Free energy of the six-state Potts ferromagnet on the triangular lattice

The infinite triangular lattice has a site at each integer (x,y). Bonds join sites that differ by (1,0), (0,1) or (1,−1). Each site has one of the colours a, b, c, d, e, f, and δᵢⱼ is 1 for equal colours and 0 otherwise. The Boltzmann weight has a factor 2^δᵢⱼ for each bond. Z sums these weights on a box of N sites with free boundaries. Bound p = lim (ln Z)/N, which is −βf per site.

Bounds are rounded outwards (lower ones down, upper ones up). Gaps and percentages come from the printed numbers.

Give the states a, b, c, d, e, f independent probabilities (1/35, 1/35, 1/35, 1/35, 6/7, 1/35) on every site. By Gibbs–Bogoliubov, p is at least any state's entropy plus its mean log weight, here 0.6400 + 2.2163 ln 2, so p ≥ 2.1762.

Order the sites by y, then x, and write the weight as a product of one factor W per site, which depends on that site and on a few earlier ones, its shield. Summing over the last site turns its W into a number R(shield), and so on backwards, so each site multiplies Z by between min R and max R. Moving a positive factor from some sites in one W to their translates in another leaves p unchanged, and can make R more even. Site 0 is the origin, and its shield is the first k of 1, 2, … = (−1,0), (1,−1), (0,−1), (2,−1), (3,−1), (−2,0), (4,−1), (−3,0). Shield states are listed up to permuting the colours.

With nothing moved, only the sites that interact with site 0 matter.
W = 2^(δ₀₁ + δ₀₂ + δ₀₃), so R(aaa) = 8 + 5 = 13, R(aab) = R(aba) = R(abb) = 4 + 2 + 4 = 10, R(abc) = 3×2 + 3 = 9.
Hence 9 ≤ e^p ≤ 13, and 2.197 ≤ p ≤ 2.565.

At k = 3, move factors from 1,3 to 0,2 and 2,3 to 0,1.
W = 2^(δ₀₁ + δ₀₂ + δ₀₃) · (13/11)^(δ₀₁ + δ₀₂ − δ₁₃ − δ₂₃), so R(aaa) = 8 + 5×121/169 = 1957/169, R(aab) = 676/121 + 2 + 4 = 1402/121, R(aba) = R(abb) = 4 + 2 + 4×11/13 = 122/13, R(abc) = 2×26/11 + 2 + 3 = 107/11.
Hence 122/13 ≤ e^p ≤ 1402/121, and 2.239 ≤ p ≤ 2.450.

At k = 4, move factors from 1,2 to 0,4; 1,3 to 0,2; 2,3 to 0,1 and 2,4 to 1,0.
W = 2^(δ₀₁ + δ₀₂ + δ₀₃) · (5/4)^(δ₀₄ − δ₁₂) · (6/5)^(δ₀₁ + δ₀₂ − δ₁₃ − δ₂₃) · (19/18)^(δ₀₁ − δ₂₄), so R(aaaa) = 8 + 5×10/19 = 202/19, R(aaab) = 1741/180, R(aaba) = 4896/475, R(aabb) = 1258/125, R(aabc) = 1233/125, R(abaa) = 191/18, R(abab) = 4 + 45/19 + 4×15/19 = 181/19, R(abac) = 703/72, R(abba) = 359/36, R(abbb) = 188/19, R(abbc) = 695/72, R(abca) = 317/30, R(abcb) = 948/95, R(abcc) = 313/30, R(abcd) = 611/60.
Hence 181/19 ≤ e^p ≤ 202/19, and 2.254 ≤ p ≤ 2.364.

Next, arbitrary moved factors are optimized for each side separately, the lower one by a local search. The upper bound is then the Markov entropy decomposition, which replaces the entropy per site by that of a site given its shield. Gaps are relative to Δ = p − 2.1383, the gain over uniformly random states, which is 0.164 at the midpoint of the best bounds.
k | shield states | p ≥ | p ≤ | gap/Δ | time
3 | 5 | 2.254 | 2.450 | 120% | 0.1 s
4 | 15 | 2.282 | 2.348 | 40% | 0.2 s
5 | 52 | 2.285 | 2.340 | 34% | 0.3 s
6 | 203 | 2.294 | 2.317 | 14% | 0.8 s
7 | 876 | 2.295 | 2.312 | 10% | 6 s
8 | 4,111 | 2.2982 | 2.3063 | 4.9% | 4 s

Adding (2,−1) at k = 4 divides the gap by 3.0, while adding (3,−1) at k = 5 removes 17% of it. The Bethe approximation, 2.2542, lies 27% of Δ below the best lower bound. At k = 6, the upper bound is 2.565 with nothing moved, no better with one-site factors, 2.335 with pairs, 2.319 with triples and 2.317 with four-site factors, as with all factors.

The local distribution that attains the k = 8 upper bound has, uncertified, ⟨δᵢⱼ⟩ = 0.425, against 0.739 in the product state. With the weight 2^(δᵢⱼ) changed to w^(δᵢⱼ), the bounds on p are these.
w | product state ≥ | k = 6 ≥ | k = 6 ≤
5/4 | 1.903 | 1.914907 | 1.914933
3/2 | 1.994 | 2.03713 | 2.03767
5/3 | 2.047 | 2.1200 | 2.1223
2 | 2.176 | 2.294 | 2.317
5/2 | 2.770 | 2.773 | 2.785
3 | 3.302 | 3.3032 | 3.3048
5 | 4.828 | 4.828636 | 4.828652